18 free fermions in a dodecomino

· A B · ·
C D E F G
H I J K L

A to L are unit squares. Spinless fermions fill the lowest 18 levels λₙ of the continuum −∇² in their union, which has hard walls. Bound each level and the total energy. What would spin change?

Bounds are rounded outwards (lower ones down, upper ones up). Gaps and percentages come from the printed bounds.

With area 12, the Li–Yau bound on the sum is 2π×18²/12 ≥ 169.6. Cutting the region into rectangles, and freeing each side that isn't entirely wall, lowers every level. A rectangle's levels are π² times the sum of (half-waves/length)² along x and y:

piece | size | hard on | levels/π²
AB | 2×1 | left, right, top | (1/2)² + (1/2)² = 1/2; 1 + (1/2)² = 5/4; too high: (1/2)² + (3/2)² = 5/2
CDEHIJ | 3×2 | left, bottom | (1/6)² + (1/4)² = 13/144; (1/2)² + (1/4)² = 5/16; (1/6)² + (3/4)² = 85/144; (5/6)² + (1/4)² = 109/144; (1/2)² + (3/4)² = 13/16; (5/6)² + (3/4)² = 181/144; (7/6)² + (1/4)² = 205/144; (1/6)² + (5/4)² = 229/144; (1/2)² + (5/4)² = 29/16; (7/6)² + (3/4)² = 277/144; (5/6)² + (5/4)² = 325/144; too high: (3/2)² + (1/4)² = 37/16
FGKL | 2×2 | right, bottom, top | (1/4)² + (1/2)² = 5/16; (3/4)² + (1/2)² = 13/16; (1/4)² + 1 = 17/16; (3/4)² + 1 = 25/16; (5/4)² + (1/2)² = 29/16; too high: (1/4)² + (3/2)² = 37/16

Hard partitions raise every level:

piece | size | levels/π²
AB | 2×1 | (1/2)² + 1 = 5/4; 1 + 1 = 2; too high: (3/2)² + 1 = 13/4
CDEFGHIJKL | 5×2 | (1/5)² + (1/2)² = 29/100; (2/5)² + (1/2)² = 41/100; (3/5)² + (1/2)² = 61/100; (4/5)² + (1/2)² = 89/100; (1/5)² + 1 = 26/25; (2/5)² + 1 = 29/25; 1 + (1/2)² = 5/4; (3/5)² + 1 = 34/25; (4/5)² + 1 = 41/25; (6/5)² + (1/2)² = 169/100; 1 + 1 = 2; (7/5)² + (1/2)² = 221/100; (1/5)² + (3/2)² = 229/100; (2/5)² + (3/2)² = 241/100; (6/5)² + 1 = 61/25; (3/5)² + (3/2)² = 261/100; too high: (8/5)² + (1/2)² = 281/100

Crouzeix–Raviart levels μₙ on triangles of diameter at most h give 1/λₙ ≤ 1/μₙ + (0.1893h)² (Liu). This proves λ₂₀ ≥ 26.8, which lets the Lehmann–Goerisch method turn 19 piecewise polynomial Ritz functions into lower bounds. Level by level, there are four lower bounds and two upper ones:

n | ≥ cut | ≥ enclosing 5×3 box | ≥ Liu | ≥ Lehmann | ≤ Ritz | ≤ partitioned
1 | 0.89 | 1.49 | 2.19 | 2.2070 | 2.2071 | 2.87
2 | 3.08 | 2.67 | 3.78 | 3.8041 | 3.8042 | 4.05
3 | 3.08 | 4.64 | 5.39 | 5.4247 | 5.4248 | 6.03
4 | 4.93 | 4.78 | 6.25 | 6.2986 | 6.2987 | 8.79
5 | 5.82 | 5.96 | 8.65 | 8.7387 | 8.7388 | 10.27
6 | 7.47 | 7.41 | 10.11 | 10.2374 | 10.2376 | 11.45
7 | 8.01 | 7.93 | 10.70 | 10.8052 | 10.8053 | 12.34
8 | 8.01 | 10.26 | 11.84 | 11.9695 | 11.9696 | 12.34
9 | 10.48 | 10.70 | 12.62 | 12.7767 | 12.7769 | 13.43
10 | 12.33 | 10.96 | 14.74 | 14.9570 | 14.9571 | 16.19
11 | 12.40 | 11.44 | 15.64 | 15.8975 | 15.8977 | 16.68
12 | 14.05 | 13.42 | 16.36 | 16.6014 | 16.6018 | 19.74
13 | 15.42 | 14.25 | 18.92 | 19.2332 | 19.2344 | 19.74
14 | 15.69 | 15.30 | 19.35 | 19.7391 | 19.7393 | 21.82
15 | 17.88 | 16.18 | 21.15 | 21.5413 | 21.5440 | 22.61
16 | 17.88 | 17.94 | 22.06 | 22.5650 | 22.5671 | 23.79
17 | 18.98 | 18.59 | 22.52 | 22.9785 | 22.9834 | 24.09
18 | 22.27 | 19.12 | 24.10 | 24.6120 | 24.6234 | 25.76

Below, bracketing sums the cut and partitioned columns, and the finer Liu row and the last row sum theirs. The other rows are separate runs. Rows with a polynomial degree use Lehmann–Goerisch and Ritz, on meshes that are plain or graded towards the re-entrant corners. Liu's totals are compared with the last upper bound.

method | size | total ≥ | total ≤ | gap/upper | time
bracketing | 3 and 2 pieces | 198 | 272 | 27% | –
Liu, h = 0.50 | 272 edges | 200.1 | – | 20% | 40 ms
Liu, h = 0.13 | 4544 edges | 246.3 | – | 1.6% | 0.6 s
degree 2 | 81 functions | no bound, as Ritz value 19 is 30.41 | 276.5 | – | 6 ms
degree 3 | 193 functions | 233 | 253 | 7.9% | 20 ms
degree 3, graded | 397 functions | 238 | 252 | 5.6% | 40 ms
degree 5, graded | 1721 functions | 250.386 | 250.412 | 0.010% | 90 ms

With spin ½, the 18 particles can share orbitals.

up, down | lower | upper | share of the polarized energy
17, 1 | 227.98 | 228.00 | 91%
16, 2 | 208.80 | 208.82 | 83%
15, 3 | 191.66 | 191.68 | 77%
14, 4 | 176.42 | 176.43 | 70%
13, 5 | 165.42 | 165.43 | 66%
12, 6 | 156.42 | 156.44 | 62%
11, 7 | 150.63 | 150.64 | 60%
10, 8 | 146.70 | 146.71 | 59%
9, 9 | 144.52 | 144.53 | 58%